Four electrons in a double well, in one dimension

Four electrons (ħ = m = 1) move in the continuum on the whole line, in the potential v(x) = −5.5/cosh²(x + 1.25) − 5/cosh²(x − 1.25). They have the softened Coulomb repulsion w(r) = 1/√(r² + 0.0625). E is the lowest singlet.

Bounds, including those on v and orbital energies, are rounded outwards (lower ones down, upper ones up); a tiny safety margin can shift even round values. Gaps come from the printed numbers.

Cutting the line at ±6 with Neumann conditions can only lower E, and v ≥ −0.002 outside. With one, two, three or four electrons out there, their repulsion dropped and the rest bounded as below, the energy is at least −9.666 − 0.002 = −9.668, −7.740 − 2 × 0.002 = −7.744, −4.313 − 3 × 0.002 = −4.319 or −4 × 0.002 = −0.008. So a lower bound for |x| < 6 holds on the whole line, up to −9.668.

Inside the cuts, orbitals 1 to 5 have energies of at least −4.313, −3.872, −2.292, −1.398, −0.433. Dropping w gives E ≥ −2 × 4.313 − 2 × 3.872 = −16.370.

A preliminary trial state gives E ≤ −10.56. Bazley's inequality w ≥ P[P(w + c)⁻¹P]⁻¹P − c holds for any projection P and shift c > 0. If P keeps the orbital products with energy under the cutoff −10.56 + 6c, all others stay at or above −10.56, and a finite matrix gives the bound. Projected singly, the pairs in the orbitals (1,1,2,2), even or odd under exchange, would trade means for harmonic means:
pair | number | ⟨w⟩ | 1/⟨1/(w + 0.3)⟩ − 0.3
(1,1) even | 1 | 1.942 | 1.387
(1,2) odd | 3 | 0.687 − 0.204 ≈ 0.483 | 0.446
(1,2) even | 1 | 0.687 + 0.204 ≈ 0.891 | 0.580
(2,2) even | 1 | 1.897 | 1.271
First order is about −16.370 + 1.942 + 3 × 0.483 + 0.891 + 1.897 ≈ −10.191. The cutoff −8.76 keeps 86 singlets and gives −10.851. The best trial state's main configurations in the first eight orbitals have these uncertified weights.
orbitals | energy | in that matrix's lowest state | in the best trial state
(1,1,2,2) | −2 × 4.313 − 2 × 3.872 = −16.370 | 0.9150 | 0.8832
(1,1,2,4) | −2 × 4.313 − 3.872 − 1.398 = −13.896 | 0.0259 | 0.0306
(1,2,2,5) | −4.313 − 2 × 3.872 − 0.433 = −12.490 | 0.0086 | 0.0134
(1,2,2,3) | −4.313 − 2 × 3.872 − 2.292 = −14.349 | 0.0131 | 0.0112
(1,2,2,4) | −4.313 − 2 × 3.872 − 1.398 = −13.455 | 0.0061 | 0.0079
(2,2,3,3) | −2 × 3.872 − 2 × 2.292 = −12.328 | 0.0036 | 0.0058
(1,1,2,5) | −2 × 4.313 − 3.872 − 0.433 = −12.931 | 0.0040 | 0.0058
all others | – | 0.0237 | 0.0421

Rayleigh–Ritz with walls at ±6 gives upper bounds, and gaps are relative to w's effect, 5.78.
c | cutoff | Neumann states | lower | upper | gap | time
0.3 | −8.76 | 86 | −10.86 | −10.54 | 5.5% | 90 ms
0.7 | −6.36 | 249 | −10.75 | −10.57 | 3.1% | 0.16 s
1.5 | −1.56 | 1107 | −10.667 | −10.590 | 1.3% | 0.90 s
So −10.667 ≤ E ≤ −10.590. Removing electrons in turn (the least spin is lowest, by Lieb–Mattis) leaves three electrons in [−9.646, −9.614], costing 0.944 to 1.053, then two electrons in [−7.73966, −7.73962], costing 1.87434 to 1.90638, then one electron in [−4.31258, −4.31257], costing 3.42704 to 3.42709.

Other repulsions give:
w | E
0.1/√(r² + 0.0625) | [−15.7558, −15.7533]
0.25/√(r² + 0.0625) | [−14.865, −14.845]
0.5/√(r² + 0.0625) | [−13.419, −13.372]
1.5/√(r² + 0.0625) | [−8.42, −8.03]